Choosing N-representability conditions beyond P, Q and G: 6 electrons in 7 orbitals of trimethylaluminium with its C4–H13 bond stretched to 1.55 Å

Trimethylaluminium (C₃H₉Al, SMILES C[Al](C)C, with its heavy atoms numbered from the left), with its C4–H13 bond stretched from 1.10 to 1.55 Å. Bond lengths in Å: Al–C4 2.00; C4–H12 1.10. We keep 6 electrons in 7 localized RHF/6-31G orbitals, and freeze the other 34. Filled in the mean field: 1 = σ(C4–H12), 2 = σ(C4–H13), 3 = σ(Al–C4). Empty: 4 = p(Al), 5 = σ*(Al–C4), 6 = σ*(C4–H13), 7 = σ*(C4–H12).

H = Σ h_pq E_pq + ½ Σ (pq|rs)(E_pq E_rs − δ_qr E_ps), where E_pq = a_p†a_q + b_p†b_q, and a and b annihilate up and down electrons. Our bounds are for this finite model, defined by these rounded integrals, with h_pq = h_qp, (pq|rs) = (qp|rs) = (rs|pq) and all others zero. Repulsion integrals under 12 were replaced by their mean field. All energies are in millihartree.
h11 = −2815, h22 = −2374, h33 = −2585, h44 = −1229, h55 = −1250, h66 = −2102, h77 = −1958, h12 = −93, h13 = −157, h14 = −44, h15 = 47, h16 = −48, h17 = −291, h23 = −111, h24 = 81, h25 = 24, h26 = −373, h27 = −22, h35 = 322, h36 = −17, h37 = −33, h46 = 19, h47 = 32, h56 = 39, h57 = 48, h67 = 30
(11|11) = 672, (11|22) = 357, (11|33) = 403, (11|44) = 206, (11|55) = 268, (11|66) = 395, (11|77) = 629, (22|22) = 519, (22|33) = 358, (22|44) = 198, (22|55) = 242, (22|66) = 522, (22|77) = 357, (33|33) = 577, (33|44) = 278, (33|55) = 359, (33|66) = 394, (33|77) = 410, (44|44) = 314, (44|55) = 277, (44|66) = 200, (44|77) = 204, (55|55) = 322, (55|66) = 260, (55|77) = 271, (66|66) = 565, (66|77) = 399, (77|77) = 638
(12|12) = 17, (13|13) = 22, (16|16) = 22, (17|17) = 156, (23|23) = 22, (26|26) = 157, (27|27) = 14, (34|34) = 13, (35|35) = 60, (36|36) = 25, (37|37) = 24, (45|45) = 15, (67|67) = 20
(11|13) = 18, (11|14) = 44, (11|15) = −14, (11|24) = −19, (11|26) = 108, (11|27) = 23, (11|35) = −73, (11|36) = −15, (11|37) = 29, (11|46) = −15, (22|12) = 23, (22|16) = 24, (22|17) = 68, (22|23) = 25, (22|24) = −43, (22|26) = −17, (22|35) = −55, (22|36) = 24, (22|37) = −13, (33|13) = 25, (33|15) = −16, (33|17) = 92, (33|23) = 13, (33|25) = −12, (33|26) = 107, (33|27) = −12, (33|35) = −67, (33|46) = −13, (33|67) = −20, (44|17) = 18, (44|24) = 13, (44|26) = 24, (44|35) = 23, (55|13) = 12, (55|17) = 48, (55|26) = 56, (55|35) = −15, (66|12) = 20, (66|14) = 15, (66|16) = 21, (66|17) = 90, (66|23) = 20, (66|24) = −45, (66|35) = −74, (66|36) = 19, (77|14) = 40, (77|17) = −17, (77|24) = −21, (77|26) = 112, (77|27) = 18, (77|35) = −79, (77|37) = 20, (77|46) = −17
(12|16) = 18, (12|27) = 12, (12|67) = 14, (13|37) = 18, (16|27) = 13, (16|67) = 18, (17|26) = 42, (17|35) = −34, (17|47) = 16, (23|36) = 22, (24|35) = 12, (26|35) = −36, (26|46) = −24, (27|67) = 15, (36|56) = −12, (37|57) = −12

How cheaply can we bound the energy E of the lowest singlet to within 0.2? The variational 2-RDM (two-electron reduced density matrix) lower bound, or bootstrap, is a semidefinite program. Its unknowns are the one- and two-body moments (expectation values), and it minimizes ⟨H⟩ under conditions that the true state meets. The moments that it finds, the minimizer, need not be those of any state. They can be taken real, and averaged over spin rotations. We start with the sum rules ⟨N⟩ = 6, ⟨E_pq N⟩ = 6⟨E_pq⟩ and ⟨S²⟩ = 0, and with ⟨O†O⟩ ≥ 0 for every O that removes two electrons (the P condition), adds two (Q) or moves one (G). At each step we try further conditions, going on to larger ones, up to a limit, if none gains much. We shortlist them by their results, and from that list keep the cheapest that meets the target, or else the cheapest that gains at least two thirds as much as the best.

For orbital 1, say, α1 = a1†a1, β1 = b1†b1, α1′ = 1 − α1, n1 = E11, m1 = 2 − n1, S1 is its spin, and z1, s1 and d1 project on zero, single and double occupation. A configuration lists the number of electrons in each orbital. The upper bound comes from a trial state, here the lowest singlet eigenvector, at −9483.066. Its main configurations, with their weights rounded down, are 2220000 95.5%, 2020020 2.8%, 0220002 0.76%, 1120011 0.16%, 2110110 0.16%, 2200200 0.13%. Numbers are computed in floating point unless they are called proved. Proved bounds are rounded outwards. Unproved energies and gains can be off by 1 in their last digit, as we round them so that they add up. Working uses the printed numbers, an expectation value given without working uses the unrounded moments, and a 0 may be a small number rounded.

Step 1. P, Q and G give −9486.800, which leaves a gap of 3.734. We show a few of the moments, rounded, in units of 10⁻⁴. We mostly pick ones that differ a lot from the trial state's, or that a test below depends on.
moment | meaning | trial state | minimizer
d7 | σ*(C4–H12) doubly occupied | 83 | 100
m2m3 | holes in σ(C4–H13) times holes in σ(Al–C4) | 27 | 113
n6n7 | electrons in σ*(C4–H13) times electrons in σ*(C4–H12) | 30 | 121
S6·S7 | spin correlation of σ*(C4–H13) and σ*(C4–H12) | −11 | −8
E62² | a pair from σ(C4–H13) to σ*(C4–H13) | −3347 | −3458
E71² | a pair from σ(C4–H12) to σ*(C4–H12) | −1776 | −1897
E21E76 | electrons from σ(C4–H12) to σ(C4–H13) and from σ*(C4–H13) to σ*(C4–H12) | −216 | −289
Against the trial state, the minimizer changes the terms of H that move no electrons by +5.63. Among the others, it saves most on moving a pair from σ(C4–H12) to σ*(C4–H12) (−1.88), then a pair from σ(C4–H13) to σ*(C4–H13) (−1.74), then a pair from σ(Al–C4) to σ*(C4–H12) (−0.79).
With K = n4 + n5 + n6 + n7 electrons excited, ⟨K(K − 1)⟩/⟨K⟩ would be 1 for double excitations alone. It is 1.04 in the trial state and 1.51 in the minimizer, whose excitations come in larger bunches.

Erdahl's T1 condition is ⟨O†O + OO†⟩ ≥ 0 for any sum O of products of three annihilators. The three-body terms cancel. T2 is like T1, but for products of a creator followed by two annihilators. The negative eigenvalues of the whole T1 matrix, over spin orbitals, add up to −794 in those units, with most weight on products of the orbitals 127 (10%), 167 (8%), 126 (7%) and 137 (6%). Those of T2 add up to −4261, led by 6†26 (4%), 6†17 (3%), 2†36 (3%) and 7†17 (2%).

To find the numbered tests, we scan thousands of simple inequalities at the minimizer, and pick a few that it breaks, favouring short ones with a large estimated gain.

(1) This tests the amplitude for moving two electrons from σ(C4–H12) and σ*(C4–H13) to σ(C4–H13) and σ*(C4–H12) with the T2 operators u = b7†a1a7 and v = b6†a2a7, writing (u,v) for ⟨u†v + vu†⟩.
(u,u) = ⟨α1α7β7′ + α1′α7′β7⟩ = ⟨α7 − α1′α7 + α1′β7 − α7β7⟩ = 107 − 105 + 98 − 100 = 0
(v,v) = ⟨α2β6′α7 + α2′β6α7′⟩ = ⟨α7 + α2′β6 − α2′α7 − β6α7⟩ = 107 + 320 − 25 − 33 = 369
(u,v) = ⟨−a2†b7†b6a1⟩ = 64
For O = 8u − v, (O,O) = 64(0) + 369 − 16(64) = −655, which is impossible. The trial state gives 57.

(2) W = 2 S1·S7 + S6·S7 vanishes unless σ*(C4–H12) has an unpaired electron. If only orbital 1 has one too, W ≥ −3/2, and if only 6 has, W ≥ −¾. If both have, W is ¾ in the quartet and −¾ ± ½√3 in the doublets. So, rounding down, W ≥ −(13/8) s7.
⟨(13/8) s7 + 2 S1·S7 + S6·S7⟩ = (13/8)(14) + 2(−11) + (−8) = −7.25, which is impossible. The trial state gives 8.4.

T2′ extends T2 by letting each of its two squares add its own single annihilators, on any of the same orbitals, to O. Three sets in braces give the orbitals for each of O's three factors. Doublet or quartet limits O to that spin. We can ask that a few orbitals have a positive reduced density matrix, with only the electron numbers and spins that the other orbitals can complete. Its higher moments are new unknowns, shared with any other condition on those orbitals.
A condition's cost is its number of Lagrange multipliers: one for an equation or inequality, and r(r + 1)/2 for each spin block with r rows, which makes 3724 for P, Q and G. Its least eigenvalue is that of its matrix at the current minimizer, in the moments' units, with a row for each distinct product of operators. Its gain is the rise in the bound when we add it and solve again. A density matrix has a row for each allowed state. Higher moments are chosen to make the least eigenvalue as large as possible, even where kept conditions share them.
To search for good orbitals for a type of condition, we estimate the gains of many choices, solve with up to three of the most promising, and list the best. Other candidates may just take the orbitals of a numbered test. In all we solve with 12 conditions, and list 7.
condition | cost | least eigenvalue | gain
(1) alone | 1 | – | 0.368
T2′ on {6,7}†{7}{1,2} | 146 | −11 | 0.377
doublet T1 on {1,2}{1,6,7}{2,6,7} | 171 | −21 | 1.046
(2) for every choice of orbitals | 210 | – | 0.030
density matrices of {1,3,5}, {1,3,7} and {2,3,6} | 315 | −0.95 | 0.563
T2 on {1,2,6,7}†{7}{1,2,4,7} | 484 | −18 | 0.850
T1 on {2,6}{1,2,3,6}{1,3,6,7} | 510 | −23 | 1.209
We keep doublet T1 on {1,2}{1,6,7}{2,6,7}, and the gap falls to 2.688.

Step 2. The unit is now 10⁻⁵.
moment | meaning | trial state | minimizer
d7 | σ*(C4–H12) doubly occupied | 830 | 920
m1n7 | holes in σ(C4–H12) times electrons in σ*(C4–H12) | 3504 | 3766
m2m3 | holes in σ(C4–H13) times holes in σ(Al–C4) | 269 | 1182
m3n6 | holes in σ(Al–C4) times electrons in σ*(C4–H13) | 359 | 1300
E62² | a pair from σ(C4–H13) to σ*(C4–H13) | −33472 | −34166
⟨K(K − 1)⟩/⟨K⟩ is 1.43, against 1.04 in the trial state.

The negative eigenvalues of T1 add up to −6880, led by 127 (8%), 367 (6%), 137 (6%) and 236 (5%). Those of T2 add up to −34374, led by 2†36 (3%), 6†26 (3%), 3†12 (3%) and 6†17 (3%).

(3) This tests the amplitude for moving two electrons from σ(C4–H12) and σ*(C4–H13) to σ(C4–H13) and σ*(C4–H12) with the T2 operators u = b7†a1a7, v = b4†a1a4 and w = b6†a2a7.
(u,u) = ⟨α1α7β7′ + α1′α7′β7⟩ = ⟨α7 − α1′α7 + α1′β7 − α7β7⟩ = 1029 − 984 + 899 − 920 = 24
(v,v) = ⟨α1α4β4′ + α1′α4′β4⟩ = ⟨α4 − α1′α4 + α1′β4 − α4β4⟩ = 182 − 136 + 96 − 66 = 76
(w,w) = ⟨α2β6′α7 + α2′β6α7′⟩ = ⟨α7 + α2′β6 − α2′α7 − β6α7⟩ = 1029 + 3145 − 158 − 244 = 3772
(u,v) = ⟨−a4†b7†b4a7⟩ = 33
(u,w) = ⟨−a2†b7†b6a1⟩ = 487
(v,w) = 0
For O = 8u − 2v − w, (O,O) = 64(24) + 4(76) + 3772 − 32(33) − 16(487) + 4(0) = −3236, which is impossible. The trial state gives 721.

(4) The spin of σ*(C4–H12) can't pair fully with σ(C4–H12) and σ*(C4–H13) at once. They have spin j ≤ 1, and its product with a spin ½ is at least −(j + 1)/2. So S7·(S1 + S6) ≥ −s7.
⟨s7 + S1·S7 + S6·S7⟩ = 217 + (−126) + (−126) = −35, which is impossible. The trial state gives 39.

(5) This tests the amplitude for moving a pair from σ(C4–H12) to σ(Al–C4) with the T1 operators u = a1b1a7, v = a1b2a6 and w = a3b3a7.
(u,u) = ⟨α1β1α7 + α1′β1′α7′⟩ = ⟨α7 + α1′β1′ − α1′α7 − β1′α7⟩ = 1029 + 885 − 984 − 899 = 31
(v,v) = ⟨α1β2α6 + α1′β2′α6′⟩ = ⟨α6 + α1′β2′ − α1′α6 − β2′α6⟩ = 3340 + 221 − 181 − 3145 = 235
(w,w) = ⟨α3β3α7 + α3′β3′α7′⟩ = ⟨α7 + α3′β3′ − α3′α7 − β3′α7⟩ = 1029 + 388 − 260 − 248 = 909
(u,v) = ⟨a7†b1†b2a6⟩ = −73
(u,w) = ⟨a3†b3†b1a1⟩ = 253
(v,w) = 0
For O = 5u + v − w, (O,O) = 25(31) + 235 + 909 + 10(−73) − 10(253) − 2(0) = −1341, which is impossible. The trial state gives 471.

We solve with 18 conditions, and list 11.
condition | cost | least eigenvalue | gain
(3) with any coefficients | 6 | −46 | 0.085
(5) with any coefficients | 6 | −54 | 0.113
(4) for every choice of orbitals | 105 | – | 0.014
T1 on {1,2}{1,4}{6,7} | 126 | −62 | 0.181
T1 on {1,3}{6,7}{1,2,3} | 157 | −60 | 0.208
density matrices of {2,3,5}, {2,3,6} and {2,6,7} | 315 | −9.7 | 0.209
T2 on {4,6,7}†{1,2}{4,7} | 378 | −49 | 0.094
T2′ on {3,6,7}†{7}{1,2,4} | 510 | −71 | 0.166
T1 on {2,6}{1,2,3,6}{1,3,6,7} | 510 | −99 | 0.322
doublet T1 on {1,2,3}{2,6,7}{1,2,3,6} | 561 | −128 | 0.488
T2 on {1,3,5,7}†{2,6}{2,4,6} | 606 | −178 | 0.262
We keep doublet T1 on {1,2,3}{2,6,7}{1,2,3,6}, and the gap falls to 2.200.

Step 3. The unit is now 10⁻⁴.
moment | meaning | trial state | minimizer
d7 | σ*(C4–H12) doubly occupied | 83 | 88
m2m3 | holes in σ(C4–H13) times holes in σ(Al–C4) | 27 | 97
m3n6 | holes in σ(Al–C4) times electrons in σ*(C4–H13) | 36 | 100
E62² | a pair from σ(C4–H13) to σ*(C4–H13) | −3347 | −3415
E41n6 | an electron from σ(C4–H12) to p(Al), times electrons in σ*(C4–H13) | −23 | −144
⟨K(K − 1)⟩/⟨K⟩ is 1.36, against 1.04 in the trial state.

The negative eigenvalues of T1 add up to −478, led by 127 (8%), 137 (5%), 167 (4%) and 157 (4%). Those of T2 add up to −2455, led by 6†26 (3%), 2†36 (3%), 6†24 (2%) and 7†14 (2%).

(6) This tests the amplitude for moving an electron from σ(Al–C4) to σ*(C4–H12) with the T2 operators u = b7†a6a7, v = b1†a1a6, w = b4†a1a6 and x = b7†a3a6.
(u,u) = ⟨α6α7β7′ + α6′α7′β7⟩ = ⟨β7 + α6α7 − α6β7 − α7β7⟩ = 4
(v,v) = ⟨α1β1′α6 + α1′β1α6′⟩ = ⟨α1′ − α1′β1′ − α1′α6 + β1′α6⟩ = 20
(w,w) = ⟨α1β4′α6 + α1′β4α6′⟩ = ⟨α6 + α1′β4 − α1′α6 − β4α6⟩ = 314
(x,x) = ⟨α3α6β7′ + α3′α6′β7⟩ = ⟨α6 − α3′α6 + α3′β7 − α6β7⟩ = 305
(u,v) = ⟨a1†b7†b1a7⟩ = 9
(u,w) = ⟨a7†b4†b7a1⟩ = −2
(u,x) = ⟨−a7†a3α6 + a7†a3β7⟩ = 26
(v,w) = ⟨b4†b1α1′ − b4†b1α6⟩ = 38
(v,x) = ⟨−a1†b7†b1a3⟩ = −2
(w,x) = ⟨−a1†b7†b4a3⟩ = −2
For O = 13u − 7v + w − x, (O,O) = 169(4) + 49(20) + 314 + 305 − 182(9) + 26(−2) − 26(26) − 14(38) + 14(−2) − 2(−2) = −647, which is impossible. The trial state gives 844. Mixing in 647/1491 ≈ 43% of the trial state would repair it, so alone it can close at most that much of the gap.

Braces limit O to some orbitals.
We solve with 31 conditions, and list 12. From a long list like this one we also drop some at random, but never the best of all.
condition | cost | least eigenvalue | gain
(6) alone | 1 | – | 0.037
T1 on {7}{1,2}{1,3,4,6,7} | 181 | −5.7 | 0.054
T2 on {1,4,7}†{6}{1,3,7} | 216 | −2.9 | 0.042
quartet T2 on {1,2,6,7} | 300 | −4.3 | 0.119
density matrices of {1,2,4}, {1,4,7} and {2,4,6} | 315 | −0.48 | 0.081
T2′ on {1,2,4} | 606 | −3.7 | 0.014
quartet T2 on {1,2,4,6,7} | 1275 | −13 | 0.401
T2 on {1,3,4,7}†{2,6}{1,2,6,7} | 1386 | −7.5 | 0.218
T1 on {1,2,3,5,6,7} | 2695 | −14 | 0.658
T2′ on {1,3,6,7}†{1,2}{1,2,4,6,7} | 3332 | −12 | 0.269
T2 on {1,2,4,6,7}†{1,7}{2,4,6,7} | 3480 | −11 | 0.252
T1 on {1,2,3}{1,2,6,7}{2,3,4,5,6,7} | 3487 | −13 | 0.923
We keep T1 on {1,2,3,5,6,7}, and the gap falls to 1.542.

Step 4.
moment | meaning | trial state | minimizer
n4 | electrons in p(Al) | 10 | 34
z1 | σ(C4–H12) empty | 81 | 86
m2n4 | holes in σ(C4–H13) times electrons in p(Al) | 9 | 50
E62² | a pair from σ(C4–H13) to σ*(C4–H13) | −3347 | −3405
E41n6 | an electron from σ(C4–H12) to p(Al), times electrons in σ*(C4–H13) | −23 | −143
Against the trial state, the minimizer changes the terms of H that move no electrons by +3.58. Among the others, it saves most on moving a pair from σ(C4–H13) to σ*(C4–H13) (−0.90), then two electrons from σ(C4–H12) and σ(C4–H13) to σ*(C4–H13) and σ*(C4–H12) (−0.48), then an electron from σ(C4–H12) to p(Al) (−0.47).
⟨K(K − 1)⟩/⟨K⟩ is 1.25, against 1.04 in the trial state.

The negative eigenvalues of T1 add up to −222, led by 127 (11%), 134 (8%), 224 (6%) and 246 (6%). Those of T2 add up to −1397, led by 6†26 (4%), 6†24 (4%), 7†14 (3%) and 7†17 (3%).

(7) This tests the amplitude for moving two electrons from σ(C4–H12) and σ*(C4–H13) to σ(C4–H13) and σ*(C4–H12) with the T2 operators u = b7†a6a7, v = b1†a1a6, w = b1†a2a7 and x = b4†a1a6.
(u,u) = ⟨α6α7β7′ + α6′α7′β7⟩ = ⟨β7 + α6α7 − α6β7 − α7β7⟩ = 3
(v,v) = ⟨α1β1′α6 + α1′β1α6′⟩ = ⟨α1′ − α1′β1′ − α1′α6 + β1′α6⟩ = 21
(w,w) = ⟨β1′α2α7 + β1α2′α7′⟩ = ⟨α2′ − β1′α2′ + β1′α7 − α2′α7⟩ = 378
(x,x) = ⟨α1β4′α6 + α1′β4α6′⟩ = ⟨α6 + α1′β4 − α1′α6 − β4α6⟩ = 311
(u,v) = ⟨a1†b7†b1a7⟩ = 9
(u,w) = ⟨−a2†b7†b1a6⟩ = −28
(u,x) = ⟨a7†b4†b7a1⟩ = −1
(v,w) = ⟨a2†a7†a6a1⟩ = −74
(v,x) = ⟨b4†b1α1′ − b4†b1α6⟩ = 39
(w,x) = 0
For O = 10u − 9v − w + x, (O,O) = 100(3) + 81(21) + 378 + 311 − 180(9) − 20(−28) + 20(−1) + 18(−74) − 18(39) − 2(0) = −424, which is impossible. The trial state gives 429.

We solve with 12 conditions, and list 7.
condition | cost | least eigenvalue | gain
T2 on {1,4,7}†{1,7}{2,6} | 378 | −4.0 | 0.077
quartet T1 | 630 | −4.7 | 0.100
doublet T1 on {4,6}{1,2,3,4}{1,2,3,6,7} | 1128 | −7.3 | 0.138
quartet T2 on {1,2,4,6,7} | 1275 | −11 | 0.367
T2′ on {1,2,4,6} | 2928 | −6.1 | 0.110
all of T1 | 6958 | −10 | 0.676
quartet T2 on {1,2,4,5,6,7}†{1,3,4,5,6,7}{2,3,4,5,6,7} | 8001 | −12 | 0.695
We keep all of T1, and the gap falls to 0.866.

Step 5.
moment | meaning | trial state | minimizer
m3 | holes in σ(Al–C4) | 76 | 88
n4 | electrons in p(Al) | 10 | 18
m3n7 | holes in σ(Al–C4) times electrons in σ*(C4–H12) | 21 | 39
E62² | a pair from σ(C4–H13) to σ*(C4–H13) | −3347 | −3376
E71E62 | electrons from σ(C4–H12) to σ*(C4–H12) and from σ(C4–H13) to σ*(C4–H13) | −618 | −681

The negative eigenvalues of T2 add up to −308, led by 6†26 (8%), 7†17 (6%), 2†26 (4%) and 6†66 (3%).

We solve with 6 conditions, and list 5.
condition | cost | least eigenvalue | gain
density matrix of {1,2,6,7} | 902 | −0.08 | 0.069
density matrices of {1,2,4,7} and {1,2,6,7} | 1804 | −0.08 | 0.119
quartet T2 on {1,2,4,5,6,7}†{1,3,4,5,6,7}{2,3,4,5,6,7} | 8001 | −2.7 | 0.199
T2 on {1,2,3,4,6,7}†{1,2,7}{1,2,4,6,7} | 9486 | −2.7 | 0.067
T2′ on {1,2,3,5,6,7}†{2,5,6,7}{1,2,3,6,7} | 23271 | −14 | 0.334
We keep T2′ on {1,2,3,5,6,7}†{2,5,6,7}{1,2,3,6,7}, and the gap falls to 0.532.

Step 6.
moment | meaning | trial state | minimizer
m3 | holes in σ(Al–C4) | 76 | 84
n4 | electrons in p(Al) | 10 | 18
m1n4 | holes in σ(C4–H12) times electrons in p(Al) | 1 | 11
E41 | an electron from σ(C4–H12) to p(Al) | 39 | 62
E62² | a pair from σ(C4–H13) to σ*(C4–H13) | −3347 | −3361

The whole T1 matrix has hardly any negative part. The negative eigenvalues of T2 add up to −135, led by 6†26 (10%), 7†17 (5%), 6†66 (4%) and 7†14 (4%).

condition | cost | least eigenvalue | gain
quartet T1 | 630 | 0 | 0.000
density matrices of {1,2,4,6} and {1,2,4,7} | 1804 | −0.04 | 0.040
quartet T2 on {1,2,4,5,6,7}†{1,3,4,5,6,7}{2,3,4,5,6,7} | 8001 | −1.8 | 0.055
quartet T2 | 10878 | −2.0 | 0.085
T2 on {1,2,3,4,6,7}†{2,4,6,7}{1,2,3,4,6,7} | 22098 | −1.9 | 0.050
T2 on {1,2,3,5,6,7}†{1,2,3,6,7}{1,2,3,4,5,6,7} | 43845 | −6.3 | 0.261
We keep T2 on {1,2,3,5,6,7}†{1,2,3,6,7}{1,2,3,4,5,6,7}, and the gap falls to 0.271.

We stop here, as the conditions have grown too costly.

These six additions cost 77501, and fall short of the target. Leaving out each addition in turn would lose 0.000, 0.000, 0.000, 0.052, 0.019 and 0.261. For comparison, P, Q and G would leave 0.866 with all of T1 at a cost of 6958, or 0.064 with all of T2′ at a cost of 74781.

For the conditions that we kept, the Lagrange multipliers write H as a constant plus terms with nonnegative expectation values (a sum-of-squares certificate, too long to print). Rounding them and the trial state, checking in exact arithmetic and rounding the result outwards proves −9483.338 ≤ E ≤ −9483.066.
Evaluating the certificate in the trial state shows where the remaining gap is, rounded so as to add up: 0.021 in P, 0.003 in Q, 0.081 in G, 0.033 in all of T1, 0.022 in T2′ on {1,2,3,5,6,7}†{2,5,6,7}{1,2,3,6,7} and 0.111 in T2 on {1,2,3,5,6,7}†{1,2,3,6,7}{1,2,3,4,5,6,7}. The other conditions have under 0.001 each.